Ising model on the kagome bilayer, with J₁, J₁′, J₂, W and h

The infinite kagome bilayer consists of the integer points (x, y, z) with z = 0 or 1, and x and y not both even, with metric R² = x² + xy + y² + z². Each site has a spin σ = ±1, and H = Σ J σᵢσⱼ + Σ W σᵢσⱼσₖ − Σ h σᵢ, counting each pair once, with couplings labelled by symmetry class. W acts on every image of the equilateral triangle (1,0,0), (0,1,0), (1,1,0) (2/3 per site).

class | R² | example | pairs per site
1 | 1 | (1,0,0) to (0,1,0), Δz = 0 | 2
1′ | 1 | (1,0,0) to (1,0,1), Δz = ±1 | 1/2
2 | 2 | (0,1,0) to (1,0,1) | 2

Bound the ground-state energy per site, E₀, for (J₁, J₁′, J₂, W, h) = (6, 6, −2, −1, 1), (6, −6, −2, −3, 1) and (−4, 1, 1, 1, 2).

With spatial averages M = ⟨σ⟩, C = ⟨σᵢσⱼ⟩ and T = ⟨σᵢσⱼσₖ⟩, the energy per site is E = 2J₁C₁ + (1/2)J₁′C₁′ + 2J₂C₂ + (2/3)WT − hM. An inequality that holds in every state of a small cluster can be averaged over all the cluster's symmetry images. That makes it a linear constraint on these moments in any configuration, periodic or not. Below, a, b, c, … are the values on a cluster's sites, in order, and brackets give the classes of their pairs. Each step adds a constraint that the last optimum violates, and minimizes E again. The steps were picked from a wider search, with the final certificate known.

For (6, 6, −2, −1, 1), E = −M + 12C₁ + 3C₁′ − 4C₂ − (2/3)T. Term by term, E ≥ −62/3 at the moments (M, C₁, C₁′, C₂, T) = (1, −1, −1, 1, 1).
On the pair a (1,0,0), b (1,0,1) [in class 1′], L₁ = ⟨(1−a)(1−b)⟩ = 1 − 2M + C₁′ ≥ 0. It was −2 at the last optimum; now linear programming gives E ≥ −59/3 at (0, −1, −1, 1, 1).
On the equilateral triangle a (1,0,0), b (0,1,0), c (1,1,0) [all pairs in class 1], ⟨(a+b+c)²⟩ = 3 + 6C₁ ≥ 1, as the sum is odd, so L₂ = 1 + 3C₁ ≥ 0. It was −2; now E ≥ −35/3 at (0, −1/3, −1, 1, 1).
On (1,0,0), (0,1,0), (1,1,1) [ab in class 1; ac, bc in 2], (a+b−c)² ≥ 1 gives L₃ = 1 + C₁ − 2C₂ ≥ 0. It was −4/3; now E ≥ −9 at (0, −1/3, −1, 1/3, 1).
On (1,0,0), (0,1,0), (1,1,0) [all pairs in class 1; abc in T], L₄ = ⟨(1−a)(1−b)(1−c)⟩ = 1 − 3M + 3C₁ − T ≥ 0. It was −1; now E ≥ −26/3 at (−1/3, −1/3, −1, 1/3, 1).
On the sites of L₁, L₅ = ⟨(1+a)(1+b)⟩ = 1 + 2M + C₁′ ≥ 0. It was −2/3; now E ≥ −25/3 at (0, −1/3, −1, 1/3, 0).
The certificate is E + 25/3 = (8/3)L₂ + 2L₃ + (2/3)L₄ + (1/2)L₅ + (5/2)(1 + C₁′), in which no term is negative. From above, a search of periodic cells suggests σ = −1 only where x + y + z ≡ 0 mod 2 (6-site cell). Per cell 8 of 12, 3 of 3 and 4 of 12 pairs are antiparallel, which matches the optimum, so E₀ = −25/3.
Relative to the ordering energy (a uniformly random configuration’s energy minus this one’s), 25/3, the gap went 148%, 136%, 40%, 8.0%, 4.0%, 0, and dropping one constraint reopens it to 44% (L₂), 32% (L₃), 8.0% (L₄) or 4.0% (L₅). For general couplings the multipliers are (2J₁ + J₂ + 2W)/3 on L₂, −J₂ on L₃, −2W/3 on L₄, (−2W − h)/2 on L₅ and (J₁′ + 2W + h)/2 on (1 + C₁′). Varying J₂ alone, the proof holds for −10 ≤ J₂ ≤ 0.

For (6, −6, −2, −3, 1), E = −M + 12C₁ − 3C₁′ − 4C₂ − 2T. With L₁ to L₅, E ≥ −10 at (−1/3, −1/3, 1, 1/3, 1).
On (1,0,0), (0,1,0), (1,0,1) [ab in 1; ac in 1′; bc in 2], (a+b−c)² ≥ 1 gives L₆ = 1 + C₁ − C₁′ − C₂ ≥ 0. It was −2/3; now E ≥ −8 at (−1/3, −1/3, 1/3, 1/3, 1).
On the tetrahedron a (1,0,0), b (0,1,0), c (1,1,0), d (1,0,1) [ab, ac, bc in 1; ad in 1′; bd, cd in 2], ⟨(a+b+c−d+1)²⟩ = 5 + 4M + 6C₁ − 2C₁′ − 4C₂ ≥ 1, so L₇ = 2 + 2M + 3C₁ − C₁′ − 2C₂ ≥ 0. It was −2/3; now E ≥ −22/3 at (−1/3, −1/3, 1, −1/3, 1).
The certificate is E + 22/3 = (1/3)L₂ + (5/3)L₄ + 2L₇ + (1 − C₁′) + (1/3)(1 − T). Take σ = +1 only where y ≡ 0 mod 2 (6-site cell). Per cell 8 of 12, 0 of 3 and 8 of 12 pairs are antiparallel, which matches the optimum, so E₀ = −22/3.
Relative to the ordering energy, 22/3, the gap went 36%, 9.1%, 0, and dropping one constraint reopens it to 3.6% (L₂), 23% (L₄) or 9.1% (L₇). As C₂ = −1/3 + (5/6)L₂ − (1/3)L₄ − (1/2)L₇ + (1/2)(1 − C₁′) + (1/3)(1 − T), any configuration within ε of E₀ has −1/3 − (1/4)ε ≤ C₂ ≤ −1/3 + (5/2)ε.

For (−4, 1, 1, 1, 2), E = −2M − 8C₁ + (1/2)C₁′ + 2C₂ + (2/3)T. With L₁ to L₇, E ≥ −73/6 at (1, 1, 1, −1, −1).
On (0,1,0), (1,0,1) [in class 2], L₈ = ⟨(1−a)(1−b)⟩ = 1 − 2M + C₂ ≥ 0. It was −2; now E ≥ −67/6 at (0, 1, −1, −1, −1).
On (1,0,0), (0,1,0), (1,1,0), add these lines, whose means follow the arrows:
  −(a + b + c) → −3M
  −(ab + ac + bc) → −3C₁
  3abc → 3T
Over 2³ states the least sum is −3, so L₉ = 1 − M − C₁ + T ≥ 0. It was −1; now E ≥ −21/2 at (0, 1, −1, −1, 0).
The certificate is E + 21/2 = (1/2)L₁ + (1/6)L₈ + (2/3)L₉ + (22/3)(1 − C₁) + (11/6)(1 + C₂). Take σ = −1 only where z ≡ 1 mod 2 (6-site cell). Per cell 0 of 12, 3 of 3 and 12 of 12 pairs are antiparallel, which matches the optimum, so E₀ = −21/2.
Relative to the ordering energy, 21/2, the gap went 16%, 6.3%, 0, and dropping one constraint reopens it to 3.2% (L₈) or 6.3% (L₉). Dropping just L₁ costs nothing. For general couplings the multipliers are J₁′/2 on L₁, (3h − 3J₁′ − 2W)/6 on L₈, 2W/3 on L₉, (−6J₁ − 2W)/3 on (1 − C₁) and (3J₁′ + 12J₂ + 2W − 3h)/6 on (1 + C₂). Varying h alone, the proof holds for 5/3 ≤ h ≤ 17/3. Above 17/3 the structure is beaten by σ = +1 everywhere, with moments (1, 1, 1, 1, 1).

The searches whose results were kept took 0.5 s.